Two-electron density-matrix bounds for AlCl⁻, (9e, 7o)

The bond length is set to 2.30 Å. H is the Coulomb Hamiltonian of 9 electrons in the 7 natural orbitals of a ²B₁ CASSCF/cc-pVDZ solution, with 11 inner orbitals (7 a₁, 2 b₁, 2 b₂) kept full. This finite model is defined by its integrals in double precision, and its lower bounds say nothing about the continuum.

Orbitals (C2v labels; main atomic weights):
1 (b₂), 2 (b₁): Cl 3pπ
3 (a₁): σ; Cl 3p 81%, Al 3p 10%
4 (a₁): σ on Al; Al 3s 86%, Al 3p 12%
5 (b₁), 6 (b₂): Al 3pπ
7 (a₁): σ*; Al 3p 52%, Cl 3p 6%, non-valence 35%

The determinant Φ with occupations |2222100⟩ and unpaired spins up lies at −701.4663 hartree. E is H's lowest doublet eigenvalue, in millihartree (mEh) from there, and −E will be called the correlation energy. How closely does each positivity condition bound E, and what does it forbid?

Energy bounds are rounded outwards (lower ones down, upper ones up). The gaps and percentages that follow come from the printed numbers, and are rounded down where marked ≥.

⟨H⟩ is linear in the one- and two-electron density matrices (the moments), so its minimum under conditions that every state obeys is a lower bound, here certified in interval arithmetic. The minimizing moments are called the optimum. With annihilators a, occupations n = a†a and their total N, ⟨B†B⟩ ≥ 0 for any linear combination B of monomials aa (D), a†a† (Q) or a†a (G). For aaa (T1) or a†aa (T2), the three-electron terms cancel in ⟨B†B + BB†⟩ ≥ 0. With S_z = S = 1/2, the sum rules are ⟨X(N↑ − 5)⟩ = ⟨X(N↓ − 4)⟩ = ⟨XS₊⟩ = 0 for X = 1 or a†a. They fix 10 ↑↑, 20 ↑↓ and 6 ↓↓ electron pairs, and 1, 6 and 3 hole pairs. The 503 distinct moments fill blocks of these sizes.
operators | A₁ | A₂ | B₁ | B₂
D, Q, ΔS_z = 0 | 17 | 8 | 12 | 12
D, Q, ΔS_z = ±1 | 5 | 4 | 6 | 6
G, ΔS_z = 0 | 34 | 16 | 24 | 24
G, ΔS_z = ±1 | 17 | 8 | 12 | 12
T1, ΔS_z = ±1/2 | 39 | 36 | 36 | 36
T1, ΔS_z = ±3/2 | 7 | 12 | 8 | 8
T2, ΔS_z = ±1/2 | 138 | 108 | 122 | 122
T2, ΔS_z = ±3/2 | 39 | 36 | 36 | 36

H couples Φ by V = 79 mEh to a function with occupations |2220120⟩ that lies Δ = 417 above it, so those two alone reach about Δ/2 − √(V² + Δ²/4) = −14. Full CI (124 ²B₁ functions) gives a state Ψ with the leading weights |2222100⟩ 0.949, |2220120⟩ 0.030, |2221101⟩ 0.013, |2220102⟩ 0.0071, |2121201⟩ 0.00020 and occupations 1.999, 1.999, 1.999, 1.913, 1.000, 0.060, 0.029. Ψ proves E ≤ −25.5638 and is numerically exact, so a lower bound's gap to that is its own slack. Among cheaper upper bounds, CISD (38 functions) gives −25.473, CISDT (87 functions) gives −25.533 and CISDTQ (119 functions) gives −25.5636, with excitations counted by orbital occupations.

In the ladder, Pauli caps each spin orbital at one electron. An eigenvalue is the least value of a condition's mean square over B with coefficients of norm 1, and the last column has those below −10⁻⁵ of the next two conditions, at each optimum.
conditions | E ≥ | gap | gap over −E | seconds | eigenvalues
D | −2898 | 2872.4362 | 11236% | 0.1 | Q −3.4, G −16
D+Pauli | −2405 | 2379.4362 | 9308% | 0.1 | Q −1.0, G −6.0
DQ | −34.91 | 9.3462 | 37% | 0.2 | G −0.048, T1 −0.049
DG | −28.38 | 2.8162 | 11% | 0.2 | Q −0.011, T1 −0.0087
DQG | −26.209 | 0.6452 | 2.5% | 0.3 | T1 −0.0019, T2 −0.0032
DQG+T1 | −25.6573 | 0.0935 | 0.37% | 0.6 | T2 −0.00026
DQG+T2 | −25.5665 | 0.0027 | 0.011% | 2.5 | –
DQG+T1+T2 | −25.5664 | 0.0026 | 0.010% | 2.8 | –

D alone lets orbital 2 [Cl 3pπ] hold 4.36 electrons, and Pauli closes 17% of the D gap.

The D+Pauli optimum violates Q, for example on orbitals 4 [σ on Al] and 6 [Al 3pπ]. For B = a†₄↑a†₆↑, B†B = (1−n₄↑)(1−n₆↑) = 1 − n₄↑ − n₆↑ + n₄↑n₆↑ has the mean 0.009 in Ψ, but −0.992 in that optimum. In all, Q closes 99.6% of the D+Pauli gap. Imposing this inequality alone gives E ≥ −2339, or 2.8% of the gain from Q. All of Q on these 2 orbitals gives E ≥ −2119, or 12% of that gain.

The DQ optimum violates G, for example on orbitals 4 [σ on Al] and 6 [Al 3pπ]. Take B₁ = a†₆↓a₄↓ and B₂ = a†₄↑a₆↑.
rounded mean of | Ψ | DQ
B₁†B₁ = n₄↓(1−n₆↓) = n₄↓ − n₄↓n₆↓ | 0.952 | 0.934
B₂†B₂ = (1−n₄↑)n₆↑ = n₆↑ − n₄↑n₆↑ | 0.030 | 0.012
B₁†B₂ = a†₄↓a₆↓a†₄↑a₆↑ = a†₄↑a†₄↓a₆↓a₆↑ | −0.168 | −0.204
In the last column the cross term's size exceeds the Cauchy–Schwarz limit √(0.934×0.012) = 0.106. For B = B₁ + 4B₂, ⟨B†B⟩ = 0.934 + 16×0.012 − 8×0.204 = −0.506, against 0.088 in Ψ. In all, G closes 93% of the DQ gap. Imposing this 2×2 block alone gives E ≥ −33.40, or 17% of the gain from G. All of G on these 2 orbitals gives E ≥ −31.68, or 37% of that gain.

The DG optimum violates Q, for example on orbitals 4 [σ on Al], 6 [Al 3pπ] and 7 [σ*]. Take B₁ = a†₇↑a†₇↓, B₂ = a†₆↑a†₆↓ and B₃ = a†₄↑a†₄↓.
rounded mean of | Ψ | DG
B₁†B₁ = (1−n₇↑)(1−n₇↓) = 1 − n₇↑ − n₇↓ + n₇↑n₇↓ | 0.979 | 0.976
B₂†B₂ = (1−n₆↑)(1−n₆↓) = 1 − n₆↑ − n₆↓ + n₆↑n₆↓ | 0.970 | 0.959
B₃†B₃ = (1−n₄↑)(1−n₄↓) = 1 − n₄↑ − n₄↓ + n₄↑n₄↓ | 0.037 | 0.034
B₁†B₂ = a₇↓a₇↑a†₆↑a†₆↓ = a†₆↑a†₆↓a₇↓a₇↑ | 0.015 | 0.016
B₁†B₃ = a₇↓a₇↑a†₄↑a†₄↓ = a†₄↑a†₄↓a₇↓a₇↑ | −0.082 | −0.090
B₂†B₃ = a₆↓a₆↑a†₄↑a†₄↓ = a†₄↑a†₄↓a₆↓a₆↑ | −0.168 | −0.170
For B = B₁ + 2B₂ + 10B₃, the last column gives ⟨B†B⟩ = 0.976 + 4×0.959 + 100×0.034 + 4×0.016 − 20×0.090 − 40×0.170 = −0.324, against 0.259 in Ψ. In all, Q closes 77% of the DG gap. Imposing this 3×3 block alone gives E ≥ −28.00, or 18% of the gain from Q. All of Q on these 3 orbitals gives E ≥ −27.97, or 19% of that gain.

The DQG optimum violates T1, for example on orbitals 4 [σ on Al], 6 [Al 3pπ] and 7 [σ*]. Take B₁ = a₇↑a₆↓a₆↑ and B₂ = a₇↑a₄↓a₄↑ (braces are anticommutators).
rounded mean of | Ψ | DQG
{B₁†, B₁} = n₆↑n₆↓n₇↑ + (1−n₆↑)(1−n₆↓)(1−n₇↑) = 1 − n₆↑ − n₆↓ − n₇↑ + n₆↑n₆↓ + n₆↑n₇↑ + n₆↓n₇↑ | 0.9512 | 0.9509
{B₂†, B₂} = n₄↑n₄↓n₇↑ + (1−n₄↑)(1−n₄↓)(1−n₇↑) | 0.0302 | 0.0295
{B₁†, B₂} = [n₇↑ + (1−n₇↑)]a†₆↑a†₆↓a₄↓a₄↑ = a†₆↑a†₆↓a₄↓a₄↑ | −0.1679 | −0.1708
In the last column the cross term's size exceeds the Cauchy–Schwarz limit √(0.9509×0.0295) = 0.1675. For B = B₁ + 5B₂, ⟨B†B + BB†⟩ = 0.9509 + 25×0.0295 − 10×0.1708 = −0.0196, against 0.0272 in Ψ. In all, T1 closes 86% of the DQG gap. Imposing this 2×2 block alone gives E ≥ −26.135, or 13% of the gain from T1. All of T1 on these 3 orbitals gives E ≥ −25.947, or 47% of that gain.

The DQG optimum violates T2, for example on orbitals 4 [σ on Al] and 5, 6 [Al 3pπ]. Take B₁ = a†₆↓a₅↑a₄↑ and B₂ = a†₄↓a₆↑a₅↑.
rounded mean of | Ψ | DQG
{B₁†, B₁} = n₄↑n₅↑(1−n₆↓) + (1−n₄↑)(1−n₅↑)n₆↓ = n₆↓ + n₄↑n₅↑ − n₄↑n₆↓ − n₅↑n₆↓ | 0.9517 | 0.9516
{B₂†, B₂} = (1−n₄↓)n₅↑n₆↑ + n₄↓(1−n₅↑)(1−n₆↑) | 0.0299 | 0.0296
{B₁†, B₂} = [n₅↑ + (1−n₅↑)]a†₄↑a†₄↓a₆↓a₆↑ = a†₄↑a†₄↓a₆↓a₆↑ | −0.1679 | −0.1708
In the last column the cross term's size exceeds the Cauchy–Schwarz limit √(0.9516×0.0296) = 0.1678. For B = B₁ + 5B₂, ⟨B†B + BB†⟩ = 0.9516 + 25×0.0296 − 10×0.1708 = −0.0164, against 0.0202 in Ψ. In all, T2 closes 99.6% of the DQG gap. Imposing this 2×2 block alone gives E ≥ −26.168, or 6.4% of the gain from T2. All of T2 on these 3 orbitals gives E ≥ −26.163, or 7.2% of that gain.

The DQG+T1 optimum violates T2, for example on orbitals 3 [σ], 4 [σ on Al], 5 [Al 3pπ] and 7 [σ*]. Take B₁ = a†₄↑a₇↓a₅↓, B₂ = a†₄↑a₅↓a₄↓ and B₃ = a†₄↑a₅↓a₃↓.
rounded mean of | Ψ | DQG+T1
{B₁†, B₁} = (1−n₄↑)n₅↓n₇↓ + n₄↑(1−n₅↓)(1−n₇↓) = n₄↑ − n₄↑n₅↓ − n₄↑n₇↓ + n₅↓n₇↓ | 0.948992 | 0.948827
{B₂†, B₂} = (1−n₄↑)n₄↓n₅↓ + n₄↑(1−n₄↓)(1−n₅↓) | 0.002283 | 0.002231
{B₃†, B₃} = n₃↓(1−n₄↑)n₅↓ + (1−n₃↓)n₄↑(1−n₅↓) | 0.000267 | 0.000309
{B₁†, B₂} = −[(1−n₄↑)n₅↓ − n₄↑(1−n₅↓)]a†₇↓a₄↓ = (n₄↑ − n₅↓)a†₇↓a₄↓ | 0.045587 | 0.045826
{B₁†, B₃} = −[(1−n₄↑)n₅↓ − n₄↑(1−n₅↓)]a†₇↓a₃↓ = (n₄↑ − n₅↓)a†₇↓a₃↓ | 0.004069 | 0.004043
{B₂†, B₃} = [(1−n₄↑)n₅↓ − n₄↑(1−n₅↓)]a†₄↓a₃↓ = −(n₄↑ − n₅↓)a†₄↓a₃↓ | 0.000073 | 0.000065
For B = B₁ − 19B₂ − 8B₃, the last column gives ⟨B†B + BB†⟩ = 0.948827 + 361×0.002231 + 64×0.000309 − 38×0.045826 − 16×0.004043 + 304×0.000065 = −0.012322, against 0.015025 in Ψ. In all, T2 closes 97% of the DQG+T1 gap. Imposing this 3×3 block alone gives E ≥ −25.6570, or 0.3% of the gain from T2. All of T2 on these 4 orbitals gives E ≥ −25.6553, or 2.2% of that gain.

The optima's moments, here and above, are uncertified. In this selection, n with no arrow counts both spins, and S is an orbital's spin.
rounded mean of | Ψ | DQG+T1+T2 | DQG+T1 | DQG | DQ
n₁, n₂ | 1.999 | 1.999 | 1.999 | 1.999 | 1.996
n₃ | 1.999 | 1.999 | 1.999 | 1.998 | 1.996
n₄ | 1.913 | 1.913 | 1.913 | 1.912 | 1.896
n₅ | 1.000 | 1.000 | 1.000 | 0.999 | 0.959
n₆ | 0.060 | 0.060 | 0.060 | 0.064 | 0.099
n₇ | 0.029 | 0.029 | 0.029 | 0.030 | 0.058
a†₆↑a†₆↓a₄↓a₄↑ | −0.168 | −0.168 | −0.168 | −0.171 | −0.204
a†₇↑a†₇↓a₄↓a₄↑ | −0.082 | −0.082 | −0.082 | −0.084 | −0.113
a†₇↑a†₇↓a₆↓a₆↑ | 0.015 | 0.015 | 0.015 | 0.015 | 0.024
S₅·S₇ | −0.007 | −0.007 | −0.007 | −0.007 | −0.005
S₄·S₅ | −0.007 | −0.007 | −0.007 | −0.006 | 0.006

So −25.5664 ≤ E ≤ −25.5638. CISD provably holds at least 25.473/26.209 ≥ 97.1% of the correlation energy by DQG, and 25.473/25.5664 ≥ 99.6% by DQG+T1+T2.